Moment hierarchy for the spin-1/2 Heisenberg model on the simplex-decorated hyperoctagon lattice, J = (1, 0.5)

Spins 1/2 sit on the infinite hyperoctagon lattice with every site replaced by a fully connected group of sites, one for each of its bonds. Its 3D cell has twelve sites (A1 to A12), and A11(0,0,1) is A11 shifted by (0,0,1) cells. Each cell's 18 bonds form two symmetry classes:
class 1, J₁ = 1: A1–A9, A1–A11, A2–A3, A2–A4, A3–A4, A5–A7, A5–A8, A6–A10, A6–A12, A7–A8, A9–A11, A10–A12 (making triangles)
class 2, J₂ = 0.5: A1–A2, A3–A5, A4–A6, A7–A11(0,0,1), A8–A10(−1,0,0), A9–A12(0,1,0) (making dimers)
H = Σ J Sᵢ·Sⱼ counts each bond once, with ħ = 1. Bound the ground-state energy per site, e.

Bounds and proved ranges are rounded outwards (lower ends down, upper ends up), and a tiny safety margin can shift even round values. Gaps and percentages come from the printed numbers.

Let c₁, c₂ be the means of ⟨S·S⟩ over each class. Then e = c₁ + 0.25 c₂. Adding angular momenta shows 2c₁ + c₂ ≥ −5/4 on a three-arm star (A1, A2, A9, A11) and 3c₁ ≥ −3/4 on a triangle (A1, A9, A11). Multiplying by 0.25 and 1/6 and summing gives e ≥ −0.4375.

Any state bounds e from above. These repeat a unit along the given cell vectors, perhaps with commuting or disjoint gates on top, so that interval arithmetic can evaluate them on the infinite lattice.
optimized unit | repeated by | e ≤
twelve unentangled spins | (1,0,0) (0,1,0) (0,0,1) | −0.1875 + 10⁻⁶
twelve spins with 18 commuting gates exp(−iθSᶻSᶻ), one a bond, in local axes | (1,0,0) (0,1,0) (0,0,1) | −0.3124
one 12-site cluster | (1,0,0) (0,1,0) (0,0,1) | −0.3163
two 12-site clusters joined by five 4-site gates | (1,1,2) (1,0,0) (0,1,0) | −0.3235

The matrix ⟨P†Q⟩ over any list of operators is positive semidefinite in every state. A ground state averaged over symmetries keeps its energy, so entries can be equated under translations and 24 point operations, and many vanish or coincide by spin symmetries and time reversal. Optimizing over the remaining entries, or moments, is a semidefinite program, whose dual certificate is verified in interval arithmetic. The list is centred on A1, with 1 included, and reach is the sum of an operator's sites' distances from the centre, in bonds. For example, with A1, A9, A2 as sites 0 to 2, the matrix's real part, summed over components, includes
P \ Q | S₀ | S₁ | S₂ | iS₀×S₁ | iS₀×S₂
S₀ | 3/4 | c₁ | c₂ | −c₁ | −c₂
S₁ | c₁ | 3/4 | ⟨S₁·S₂⟩ | c₁ | 0
S₂ | c₂ | ⟨S₁·S₂⟩ | 3/4 | 0 | c₂
iS₀×S₁ | −c₁ | c₁ | 0 | 3/8 − (1/2)c₁ | (1/2)⟨S₁·S₂⟩
iS₀×S₂ | −c₂ | 0 | c₂ | (1/2)⟨S₁·S₂⟩ | 3/8 − (1/2)c₂

rung | operators added (how many) | moments | e ≥ | relative gap to −0.3235 | uncertified c₁, c₂ | seconds
1 | Sᵢ to reach 1 (4) | 3 | −0.5626 | 74% | −0.38, −0.75 | <0.1
2 | Sᵢ to reach 8 (106) | 229 | −0.5626 | 74% | −0.38, −0.75 | 0.1
3 | Sᵢ·Sⱼ on bonds to reach 10 (43) | 330 | −0.4162 | 29% | −0.25, −0.66 | 0.3
4 | Sᵢ×Sⱼ on bonds to reach 10 (43) | 531 | −0.3673 | 14% | −0.25, −0.47 | 0.6
5 | rank-2 SᵢSⱼ on bonds to reach 10 (43) | 531 | −0.3673 | 14% | −0.25, −0.47 | 0.6
6 | products of spins two steps apart to reach 5 (48) | 852 | −0.3533 | 9.2% | −0.23, −0.48 | 1
7 | three-spin products to reach 4 (36) | 1371 | −0.3445 | 6.5% | −0.24, −0.44 | 3
8 | Sᵢ·Sⱼ on bonds to reach 14 (95); Sᵢ×Sⱼ on bonds to reach 16 (135); rank-2 SᵢSⱼ on bonds to reach 14 (95); products of spins two steps apart to reach 9 (132); three-spin products to reach 9 (112) | 4467 | −0.3428 | 6.0% | −0.24, −0.43 | 54
Rank 2 is the symmetric traceless part of the tensor product, and pairs two steps apart get all three products. Three-spin products live on connected triples, as Sᵢ(Sⱼ·Sₖ) and Sᵢ·(Sⱼ×Sₖ). The levels of a two-arm star require c₁ + c₂ ≥ −1, but rungs 1 and 2 have −1.13 and −1.13. Rung 3 has −0.91.

Starting from rung 7's −0.3445, each group of operators is either dropped or extended by one shell, and the extensions' gains were used to choose rung 8:
operators | e ≥ if dropped | next reach (how many) | moments | e ≥ if extended
Sᵢ | −0.3458 | not run | – | –
Sᵢ·Sⱼ on bonds | −0.3451 | 11 (59) | 1465 | −0.3445
Sᵢ×Sⱼ on bonds | −0.3467 | 11 (59) | 1558 | −0.3440
rank-2 SᵢSⱼ on bonds | −0.3445 | 11 (59) | 1652 | −0.3445
products of spins two steps apart | −0.3449 | 6 (72) | 1530 | −0.3444
three-spin products | −0.3533 | 5 (40) | 1433 | −0.3444
Dropping three-spin products costs most, 0.0088 or 42% of that rung's gap. Of the extensions that were run, that of Sᵢ×Sⱼ on bonds gains most, 0.0005 or 2.4% of that rung's gap. Adding Sᵢ·Sⱼ on bonds gained 0.1464 at first, but only 0.0006 of that is lost by dropping them now.

Rung 8 raises the −0.4375 worked out above to −0.3428, with a separate certificate that isn't printed. So −0.3428 ≤ e ≤ −0.3235, which is 0.1360 to 0.1553 below the unentangled state's −0.1875. Diagonalizing 12 sites with periods (1,0,0) (0,1,0) (0,0,1) gives an uncertified −0.3435, which the lower bound rules out for the infinite lattice. Minimizing and maximizing a mean under rung 7 and e ≤ −0.3235 bounds it too.
symmetry-averaged mean | rung 8, uncertified | best trial state | proved range
c₁ | −0.235 | −0.233 | −0.251 to −0.176
c₂ | −0.430 | −0.364 | −0.588 to −0.293
S·S on A1–A3 (2 steps) | 0.087 | not run | −0.018 to 0.133
S·S on A1–A5 (3 steps) | −0.100 | not run | −0.210 to 0.186
S·S on A1–A8(0,0,−1) (3 steps) | −0.038 | not run | ≥ −0.333
S·S on A1–A8 (4 steps) | 0.046 | not run | ≥ −0.268
S·S on A1–A7 (4 steps) | 0.047 | not run | not run

At other values of J₂, rung 7 and a state with commuting gates, its repeating unit and angles chosen afresh for each row, give these bounds, beside the rung's uncertified means:
J₂ | e ≥ | e ≤ | relative gap | c₁ | c₂ | S·S on A1–A3
−0.1 | −0.2600 | −0.2557 | 1.7% | −0.25 | 0.20 | −0.15
0.1 | −0.2670 | −0.2560 | 4.3% | −0.25 | −0.35 | 0.06
0.3 | −0.3036 | −0.2874 | 5.6% | −0.25 | −0.39 | 0.07
0.7 | −0.3908 | −0.3374 | 16% | −0.22 | −0.49 | 0.10
0.9 | −0.4428 | −0.3763 | 18% | −0.20 | −0.55 | 0.11
1.3 | −0.5615 | −0.4910 | 14% | −0.15 | −0.63 | 0.10